Rabi model with a Kerr term: lowest level of a sector

A doublet (σz = ±1, σ₊ = σ₋† = |↑⟩⟨↓|) couples to an untruncated oscillator a. In units of a's quantum,
H = a†a + 0.1σz + 0.05a†²a² + 1.5(a + a†)(σ₊ + σ₋).
Enclose the lowest energy E among the states that H connects to |0,↓⟩ (no quanta).

Bounds are rounded outwards (lower ones down, upper ones up). Gaps, misses and percentage errors come from the printed numbers.

aσ₊ annihilates |0,↓⟩, and a†σ₊ and a†σ₋ alternately generate |0,↓⟩, |1,↑⟩, |2,↓⟩, |3,↑⟩, |4,↓⟩, …. In this chain d(n) = ⟨n|H|n⟩ and β(n) = ⟨n−1|H|n⟩², counting sites from 0.
|2j,↓⟩: d(2j) = 2j − 0.1 + 0.05(2j)(2j−1) = 0.2j² + 1.9j − 0.1, β(2j) = 2.25(2j).
|2j+1,↑⟩: d(2j+1) = (2j+1) + 0.1 + 0.05(2j+1)(2j) = 0.2j² + 2.1j + 1.1, β(2j+1) = 2.25(2j+1).
Thus d = −0.1, 1.1, 2, 3.4, 4.5, 6.1, 7.4, 9.2, … and β = 0, 2.25, 4.5, 6.75, 9, 11.25, 13.5, 15.75, ….

For any weight q > 0, a link can lower the energy by at most qψ(n)² + (β/q)ψ(n−1)², by a completed square. So H ≥ diag R, with R(n) = d(n) − q(n) − β(n+1)/q(n+1) and q(0) = 0. The weights q(2j) = 1.2(2j) and q(2j+1) = 1.25(2j+1) give
R(2j) = 0.2j² + 1.9j − 0.1 − 1.2(2j) − 1.8 = 0.2j² − 0.5j − 1.9,
R(2j+1) = 0.2j² + 2.1j + 1.1 − 1.25(2j+1) − 1.875 = 0.2j² − 0.4j − 2.025.
So R = −1.9, −2.025, −2.2, −2.225, −2.1, … and E ≥ R(3) = −2.225.

Now keep sites 0 to 8 exact. For the tail, q(2j) = 1.25(2j) and q(2j+1) = 1.25(2j+1) give
R(2j) = 0.2j² + 1.9j − 0.1 − 1.25(2j) − 1.8 = 0.2j² − 0.6j − 1.9,
R(2j+1) = 0.2j² + 2.1j + 1.1 − 1.25(2j+1) − 1.8 = 0.2j² − 0.4j − 1.95.
Beyond site 8, R(n) ≥ R(9) = −0.35 ≥ x = −2.077, so there the pivots of H − x, eliminated inwards by p(n) = d(n) − x − β(n+1)/p(n+1), are at least q(n). From q(9) = 11.25, rounding down:
p(8): 12.777 − 20.25/11.25 → 10.977
p(7): 11.277 − 18/10.977 → 9.637
p(6): 9.477 − 15.75/9.637 → 7.842
p(5): 8.177 − 13.5/7.842 → 6.455
p(4): 6.577 − 11.25/6.455 → 4.834
p(3): 5.477 − 9/4.834 → 3.615
p(2): 4.077 − 6.75/3.615 → 2.209
p(1): 3.177 − 4.5/2.209 → 1.139
p(0): 1.977 − 2.25/1.139 → 0.001
All are positive, so E ≥ −2.077. The state ψ = (38, −50, 48, −35, 21, −11, 5, −2, 1) has Σψ² = 8065 and Σdψ² = −144.4 + 2750 + 4608 + 4165 + 1984.5 + 738.1 + 185 + 36.8 + 10.7 = 14333.7, and the links subtract 2(1900√2.25 + 2400√4.5 + 1680√6.75 + 735√9 + 231√11.25 + 55√13.5 + 10√15.75 + 2√18) ≥ 31071.9, so ⟨H⟩ ≤ (14333.7 − 31071.9)/8065 ≤ −2.075.

The coupling lowers the level by S = d(0) − E ≈ 1.98. Each row is a separate certificate, whose pivots keep more digits than the worked ones.
last site kept | lower (pivots) | upper (chain cut there) | gap/S | time
1 | −2.30 (tail) | −1.11 | 0.60 | 3 ms
2 | −2.30 (tail) | −1.62 | 0.34 | 3 ms
4 | −2.080 | −2.008 | 0.036 | 3 ms
7 | −2.07627 | −2.07540 | 4.4e-4 | 4 ms
9 | −2.076154 | −2.076138 | 8.1e-6 | 4 ms
12 | −2.0761503754 | −2.0761503658 | 4.8e-9 | 3 ms
(tail): set by the least R further out.

The bound −2.225 misses by 7.5% of S, of which 94.2% is ⟨R⟩ − R(3) and 5.8% the dropped squares. Uncertified, ⟨a†a⟩ ≈ 1.66 and ⟨σz⟩ ≈ −0.051.

Second-order perturbation theory about site 0 gives −0.1 − 2.25/1.2 ≈ −1.975, which is too high by 5.1% of S. Fourth order adds (2.25/1.2²)(2.25/1.2 − 4.5/2.1) ≈ −0.419, and the sum, −2.394, is too low by 16% of S. Without the odd links (rotating-wave approximation) the lowest level is in the pair |1,↑⟩, |2,↓⟩, at 1.55 − √(0.45² + 4.5) ≈ −0.6185, which is too high by 74% of S.

With the couplings scaled by λ, new round weights, and the miss and S taken from each row's upper bound:
λ | bound from the least R | E | its miss/S
0.25 | −0.2875 | [−0.2188, −0.2187] | 58%
0.5 | −0.6625 | [−0.5877, −0.5876] | 15%
1.5 | −4.550 | [−4.360, −4.359] | 4.5%
2 | −7.600 | [−7.245, −7.244] | 5.0%
3 | −15.100 | [−14.415, −14.414] | 4.8%